Barta bounds for the 6gδ level of FB¹³⁺ at R = 2

An electron in ℝ³ has H = −½Δ − 9/r_A − 5/r_B in atomic units, with A and B fixed 2 apart. With ξ = (r_A+r_B)/2 and η = (r_B−r_A)/2, 6gδ is ρ²e^(2iφ)f(ξ)g(η), in cylindrical ρ and φ, where f has one node and g has 2 nodes. We enclose its energy E without any integral.

Bounds are rounded outwards (lower ones down, upper ones up). Gaps come from the printed bounds.

For E = −(1/2)p², 2r_Ar_B(H−E) acts on fg as the sum of
X = −(ξ²−1)∂² − 6ξ∂ + p²(ξ²−1) − 28ξ and Y = −(1−η²)∂² + 6η∂ + p²(1−η²) − 8η.
X's second eigenvalue α and Y's third β grow with p and cancel at 6gδ, so α + β ≥ 0 at some p proves E ≥ −(1/2)p². Barta's inequality, applied between the nodes, keeps them within the ranges of Xf/f and Yg/g for trial functions with the right numbers of nodes. These ratios have poles unless Xf and Yg vanish at the nodes.

From below, take p = 2.35, t = (ξ−1)/(ξ+1) in [0,1), and f = (ξ+1)^(2.96) e^(−2.35ξ)h(t). Then Xf/f has the term (4.7×5.96 − 28)ξ ≥ 0.012, and the rest is −22.792 − 14.6816t − [t(1−t)²h″ + (3 − 5.48t − 6.92t²)h′]/h. Put h = (t−0.389)exp(∫v dt) with v ≈ 0.6158, which makes Xf vanish at 0.389. That makes the rest
−16.9274 − 2.7820t + 3.7883t² − 0.3792t³,
whose turning and end values are −16.9274 at t = 0, −17.4586 at 0.39 and −16.3003 at 1. Adding the ξ term's 0.012, α ≥ −17.447.
Put g = (η+0.2)(η−0.55)exp(∫v dη) with v = ℓ + (η+0.2)(η−0.55)(−0.06), where ℓ ≈ 0.7947 + 0.4319η has the least degree that makes Yg vanish at −0.2 and 0.55. Then Yg/g = 5.5225 − 8η − 5.5225η² − (1−η²)(1.0950 + 0.6058η + 0.1090η² − 0.0543η³ + 0.0036η⁴) + 6η(0.8013 + 0.4529η − 0.06η²) − (−13.0826 − 3.7212η − 1.7696η² + 0.24η³), the last bracket coming from differentiating the factor (η+0.2)(η−0.55). That is
17.5100 − 0.0768η − 0.0495η² + 0.0602η³ + 0.1054η⁴ − 0.0543η⁵ + 0.0036η⁶,
whose turning and end values are 17.6405 at η = −1, 17.4685 at 0.64 and 17.4986 at 1. So β ≥ 17.468, α + β ≥ 0.021, and E ≥ −(1/2)(2.35)² ≥ −2.762. Here and below, coefficients are shown rounded, but each step and value uses the exact ones.

From above, take p = 2.3, and f = (ξ+1)^(3.08) e^(−2.3ξ)h(t). Then Xf/f has the term (4.6×6.08 − 28)ξ ≤ −0.032, and the rest is −23.408 − 15.646t − [t(1−t)²h″ + (3 − 5.04t − 7.16t²)h′]/h. Put h = (t−0.402)exp(∫v dt) with v ≈ 0.637, which makes Xf vanish at 0.402. That makes the rest
−17.857 − 3.645t + 4.099t² − 0.406t³,
whose turning and end values are −17.857 at t = 0, −18.707 at 0.48 and −17.809 at 1. Adding the ξ term's −0.032, α ≤ −17.84.
Put g = (η+0.2)(η−0.55)exp(∫v dη) with v = ℓ + (η+0.2)(η−0.55)(−0.06), where ℓ ≈ 0.795 + 0.432η has the least degree that makes Yg vanish at −0.2 and 0.55. Then Yg/g = 5.29 − 8η − 5.29η² − (1−η²)(1.095 + 0.606η + 0.109η² − 0.054η³ + 0.004η⁴) + 6η(0.801 + 0.453η − 0.06η²) − (−13.083 − 3.721η − 1.770η² + 0.24η³)
= 17.278 − 0.077η + 0.183η² + 0.060η³ + 0.105η⁴ − 0.054η⁵ + 0.004η⁶,
whose turning and end values are 17.640 at η = −1, 17.270 at 0.19 and 17.499 at 1. So β ≤ 17.65, α + β ≤ −0.19, and E ≤ −(1/2)(2.3)² ≤ −2.645.

At p = 2.35, α's floor −17.447 becomes −20.05 with the node 0.389 at 0.379 and −18.27 with the node 0.389 at 0.399. At p = 2.35, β's floor 17.468 becomes 15.68 with the node −0.2 at −0.25, 13.36 with the node −0.2 at −0.15, 11.21 with the node 0.55 at 0.5, 14.46 with the node 0.55 at 0.6 and 17.19 without the coefficient −0.06. Without (ξ+1)^(2.96), Xf/f would fall like −13.9ξ and give no bound.

Tuning p, the nodes and the polynomials in the two exponents, of the listed degrees in t and η, gives these bounds on E. It starts from a fit to the finite-difference results below. The slack is how far the floors lie under α and β at the true p.
degrees | lower | upper | gap/(−E) | slack under α, β | time
1, 2 | −2.769 | −2.678 | 3.3% | 0.1, 0.2 | 90 ms
1, 3 | −2.755 | −2.690 | 2.4% | 0.1, 0.006 | 0.1 s
2, 4 | −2.7466 | −2.7422 | 0.16% | 0.03, 0.003 | 0.1 s
2, 5 | −2.7464 | −2.7425 | 0.14% | 0.03, 6×10⁻⁵ | 0.1 s
3, 6 | −2.74424 | −2.74379 | 0.016% | 0.0005, 4×10⁻⁵ | 0.1 s
4, 8 | −2.744202 | −2.744183 | 0.00069% | 0.0001, <10⁻⁶ | 0.2 s
5, 10 | −2.7441910 | −2.7441888 | 8.0×10⁻⁵% | 5×10⁻⁶, <10⁻⁶ | 0.2 s

Finite differences, uncertified, give E ≈ −2.74419 and α = −β ≈ −17.50, with f vanishing at t ≈ 0.391 and g vanishing at η ≈ −0.198 and 0.551.